Which excitation classes a density-matrix bound needs: BeF⁺, (8e, 8o)

The bond length is set to 1.36 Å. H is the Coulomb Hamiltonian of 8 electrons in the 8 natural orbitals of a ¹A₁ CASSCF/def2-TZVP solution, with 2 inner orbitals (2 a₁) kept full. This finite model is defined by its integrals in double precision, and its lower bounds say nothing about the continuum.

Orbitals (C2v labels; outer means beyond the valence shells):
1 (a₁): F 2sσ
2 (a₁): F 2pσ
3 (b₁), 4 (b₂): F 2pπ
5 (b₁), 6 (b₂): partly outer F pπ
7 (a₁): partly outer F pσ
8 (a₁): outer F sσ

The determinant Φ with occupations |22220000⟩ lies at −113.8257 hartree. E is H's lowest singlet eigenvalue, in millihartree (mEh) from there, and −E will be called the correlation energy. If operators are sorted by whether each index is filled or empty in Φ, which classes tighten the lower bound?

Energy bounds are rounded outwards (lower ones down, upper ones up). The gaps and percentages that follow come from the printed numbers.

⟨H⟩ is linear in the one- and two-electron density matrices (the moments), so its minimum under conditions that every state obeys is a lower bound, here certified in interval arithmetic. The minimizing moments are called the optimum. With annihilators a, occupations n = a†a and their total N, ⟨B†B⟩ ≥ 0 for any linear combination B of monomials aa (D), a†a† (Q) or a†a (G). For aaa (T1) or a†aa (T2), the three-electron terms cancel in ⟨B†B + BB†⟩ ≥ 0. The moments are spin-invariant, and obey the sum rules ⟨X(N − 8)⟩ = ⟨XS_z⟩ = 0 for X = 1 or a†a.

Full CI (492 ¹A₁ functions) gives a state Ψ with the leading weights |22220000⟩ 0.965, |22111100⟩ 0.0055, |21121010⟩ 0.0050, |21210110⟩ 0.0050, |22022000⟩ 0.0033, |22200200⟩ 0.0033 and occupations 1.991, 1.981, 1.979, 1.979, 0.021, 0.021, 0.020, 0.010. Ψ proves E ≤ −147.370 and is numerically exact, so a lower bound's gap to that is its own slack. DQG gives E ≥ −154.78 in 0.2 s, a gap of 7.41 mEh, or 5.0% of the correlation energy.

Write o for an annihilator on the filled orbitals 1, 2, 3 and 4, and v for one on the empty 5, 6, 7 and 8. The column Φ has ⟨B†B⟩, or ⟨B†B + BB†⟩, in Φ for a monomial B on distinct spin orbitals. Moments are uncertified. Barring one class of monomials from the B of DQG gives:
class | monomials | Φ | E ≥ without it | factor on the gap
oo (D) | C(8,2) = 28 | 1 | −158.76 | ×1.54
ov (D) | 8×8 = 64 | 0 | −154.95 | ×1.02
vv (D) | C(8,2) = 28 | 0 | −158.87 | ×1.55
o†o† (Q) | C(8,2) = 28 | 0 | −160.78 | ×1.81
o†v† (Q) | 8×8 = 64 | 0 | −154.90 | ×1.02
v†v† (Q) | C(8,2) = 28 | 1 | −160.61 | ×1.79
o†o (G) | 8×8 = 64 | 0 | −165.00 | ×2.38
o†v (G) | 8×8 = 64 | 0 | −1128 | ×132
v†o (G) | 8×8 = 64 | 1 | −1127 | ×132
v†v (G) | 8×8 = 64 | 0 | −164.81 | ×2.35

Without vv, the optimum violates D, for example on orbitals 3 [F 2pπ] and 5 [partly outer F pπ]. Take B₁ = a₃↓a₃↑ and B₂ = a₅↓a₅↑.
rounded mean of | Ψ | optimum
B₁†B₁ = n₃↑n₃↓ | 0.9827 | 0.9832
B₂†B₂ = n₅↑n₅↓ | 0.0038 | 0.0027
B₁†B₂ = a†₃↑a†₃↓a₅↓a₅↑ | −0.0587 | −0.0643
In the last column the cross term's size exceeds the Cauchy–Schwarz limit √(0.9832×0.0027) = 0.0515. For B = B₁ + 12B₂, ⟨B†B⟩ = 0.9832 + 144×0.0027 − 24×0.0643 = −0.1712, against 0.1211 in Ψ.

Without o†o†, the optimum violates Q, for example on orbitals 2 [F 2pσ] and 7 [partly outer F pσ]. Take B₁ = a†₇↑a†₇↓ and B₂ = a†₂↑a†₂↓.
rounded mean of | Ψ | optimum
B₁†B₁ = (1−n₇↑)(1−n₇↓) = 1 − n₇↑ − n₇↓ + n₇↑n₇↓ | 0.9840 | 0.9846
B₂†B₂ = (1−n₂↑)(1−n₂↓) = 1 − n₂↑ − n₂↓ + n₂↑n₂↓ | 0.0035 | 0.0022
B₁†B₂ = a₇↓a₇↑a†₂↑a†₂↓ = a†₂↑a†₂↓a₇↓a₇↑ | −0.0556 | −0.0631
In the last column the cross term's size exceeds the Cauchy–Schwarz limit √(0.9846×0.0022) = 0.0465. For B = B₁ + 11B₂, ⟨B†B⟩ = 0.9846 + 121×0.0022 − 22×0.0631 = −0.1374, against 0.1843 in Ψ.

Without o†v, the optimum violates G, for example on orbitals 3, 4 [F 2pπ] and 5, 6 [partly outer F pπ]. Take B₁ = a†₆↑a₄↑, B₂ = a†₆↓a₄↓ and B₃ = a†₃↑a₅↑.
rounded mean of | Ψ | optimum
B₁†B₁ = n₄↑(1−n₆↑) = n₄↑ − n₄↑n₆↑ | 0.989 | 0.928
B₂†B₂ = n₄↓(1−n₆↓) = n₄↓ − n₄↓n₆↓ | 0.989 | 0.928
B₃†B₃ = (1−n₃↑)n₅↑ = n₅↑ − n₃↑n₅↑ | 0.010 | 0.072
B₁†B₂ = a†₄↑a₆↑a†₆↓a₄↓ = −a†₄↑a†₆↓a₆↑a₄↓ | 0.006 | 0.000
B₁†B₃ = a†₄↑a₆↑a†₃↑a₅↑ = a†₃↑a†₄↑a₆↑a₅↑ | −0.032 | −0.258
B₂†B₃ = a†₄↓a₆↓a†₃↑a₅↑ = a†₃↑a†₄↓a₆↓a₅↑ | −0.042 | −0.258
For B = B₁ + B₂ + 3B₃, the last column gives ⟨B†B⟩ = 0.928 + 0.928 + 9×0.072 + 2×0.000 − 6×0.258 − 6×0.258 = −0.592, against 1.636 in Ψ.

Now add one three-index class to DQG. An eigenvalue is the least value of a condition's mean square over B with coefficients of norm 1, here at the DQG optimum (– if above −10⁻⁵).
class | monomials | Φ | eigenvalue | E ≥ | gap closed
ooo (T1) | C(8,3) = 56 | 1 | – | −154.78 | 0%
oov (T1) | C(8,2)×8 = 224 | 0 | −0.0014 | −153.43 | 18%
ovv (T1) | 8×C(8,2) = 224 | 0 | −0.0015 | −153.35 | 19%
vvv (T1) | C(8,3) = 56 | 1 | – | −154.78 | 0%
o†oo (T2) | 8×C(8,2) = 224 | 0 | – | −154.78 | 0%
o†ov (T2) | 8×8×8 = 512 | 0 | −0.00084 | −154.05 | 9.9%
o†vv (T2) | 8×C(8,2) = 224 | 1 | – | −154.78 | 0%
v†oo (T2) | 8×C(8,2) = 224 | 1 | – | −154.78 | 0%
v†ov (T2) | 8×8×8 = 512 | 0 | −0.0013 | −153.44 | 18%
v†vv (T2) | 8×C(8,2) = 224 | 0 | – | −154.78 | 0%

Within ovv, the DQG optimum violates T1, for example on orbitals 1 [F 2sσ], 3 [F 2pπ], 5, 6 [partly outer F pπ] and 8 [outer F sσ]. Take B₁ = a₈↑a₆↑a₃↑ and B₂ = a₆↑a₅↑a₁↑ (braces are anticommutators).
rounded mean of | Ψ | DQG
{B₁†, B₁} = n₃↑n₆↑n₈↑ + (1−n₃↑)(1−n₆↑)(1−n₈↑) = 1 − n₃↑ − n₆↑ − n₈↑ + n₃↑n₆↑ + n₃↑n₈↑ + n₆↑n₈↑ | 0.0089 | 0.0092
{B₂†, B₂} = n₁↑n₅↑n₆↑ + (1−n₁↑)(1−n₅↑)(1−n₆↑) | 0.0045 | 0.0030
{B₁†, B₂} = −[n₆↑ + (1−n₆↑)]a†₃↑a†₈↑a₅↑a₁↑ = −a†₃↑a†₈↑a₅↑a₁↑ | 0.0055 | 0.0057
In the last column the cross term's size exceeds the Cauchy–Schwarz limit √(0.0092×0.0030) = 0.0053. For B = B₁ − 2B₂, ⟨B†B + BB†⟩ = 0.0092 + 4×0.0030 − 4×0.0057 = −0.0016, against 0.0049 in Ψ. Alone, this 2×2 block gains next to nothing.

Two classes in the same B also bring their cross terms. The best six of the 21 pairs within T1 or T2:
pair | their separate shares | E ≥ | gap closed
o†ov with v†vv | 9.9% and 0% | −151.33 | 47%
o†oo with v†ov | 0% and 18% | −151.38 | 46%
ovv with ooo | 19% and 0% | −151.39 | 46%
o†vv with v†ov | 0% and 18% | −151.55 | 44%
o†ov with v†oo | 9.9% and 0% | −151.57 | 43%
oov with vvv | 18% and 0% | −151.92 | 39%

Across o†ov and v†vv, the DQG optimum violates T2, for example on orbitals 1 [F 2sσ], 3 [F 2pπ], 5, 6 [partly outer F pπ] and 8 [outer F sσ]. Take B₁ = a†₁↓a₆↑a₃↑ and B₂ = a†₈↓a₆↑a₅↑.
rounded mean of | Ψ | DQG
{B₁†, B₁} = (1−n₁↓)n₃↑n₆↑ + n₁↓(1−n₃↑)(1−n₆↑) = n₁↓ − n₁↓n₃↑ − n₁↓n₆↑ + n₃↑n₆↑ | 0.00919 | 0.00955
{B₂†, B₂} = n₅↑n₆↑(1−n₈↓) + (1−n₅↑)(1−n₆↑)n₈↓ | 0.00379 | 0.00163
{B₁†, B₂} = [n₆↑ + (1−n₆↑)]a†₃↑a†₈↓a₅↑a₁↓ = a†₃↑a†₈↓a₅↑a₁↓ | −0.00417 | −0.00430
In the last column the cross term's size exceeds the Cauchy–Schwarz limit √(0.00955×0.00163) = 0.00395. For B = B₁ + 2B₂, ⟨B†B + BB†⟩ = 0.00955 + 4×0.00163 − 4×0.00430 = −0.00113, against 0.00767 in Ψ. Alone, this 2×2 block gains next to nothing.

Across o†oo and v†ov, the DQG optimum violates T2, for example on orbitals 2 [F 2pσ], 3 [F 2pπ], 5 [partly outer F pπ] and 7 [partly outer F pσ]. Take B₁ = a†₃↓a₂↓a₂↑ and B₂ = a†₅↓a₇↓a₂↑.
rounded mean of | Ψ | DQG
{B₁†, B₁} = n₂↑n₂↓(1−n₃↓) + (1−n₂↑)(1−n₂↓)n₃↓ = n₃↓ + n₂↑n₂↓ − n₂↑n₃↓ − n₂↓n₃↓ | 0.01108 | 0.00993
{B₂†, B₂} = n₂↑(1−n₅↓)n₇↓ + (1−n₂↑)n₅↓(1−n₇↓) | 0.00695 | 0.00621
{B₁†, B₂} = [n₂↑ + (1−n₂↑)]a†₂↓a†₅↓a₇↓a₃↓ = a†₂↓a†₅↓a₇↓a₃↓ | −0.00810 | −0.00824
In the last column the cross term's size exceeds the Cauchy–Schwarz limit √(0.00993×0.00621) = 0.00785. For B = 2B₁ + 3B₂, ⟨B†B + BB†⟩ = 4×0.00993 + 9×0.00621 − 12×0.00824 = −0.00327, against 0.00967 in Ψ. Alone, this 2×2 block gains next to nothing.

From the best pair, classes are added according to the eigenvalue that they expose at the last optimum.
added | eigenvalue | spin-adapted operators | E ≥ | gap over −E | DQG gap closed | seconds
o†ov, v†vv | −0.0018 | 280 | −151.33 | 2.7% | 47% | 0.5
v†oo | −0.0015 | 368 | −148.610 | 0.84% | 83% | 0.7
v†ov | −0.00038 | 560 | −148.109 | 0.50% | 90% | 1.4
o†oo | −0.00018 | 648 | −147.844 | 0.32% | 94% | 2.0
o†vv | −0.00002 | 736 | −147.692 | 0.22% | 96% | 2.4
ooo, oov, ovv, vvv | not calculated | 960 | −147.692 | 0.22% | 96% | 2.8

With 29% of the operators, o†ov and v†vv bring 49% of what all of T1 and T2 bring.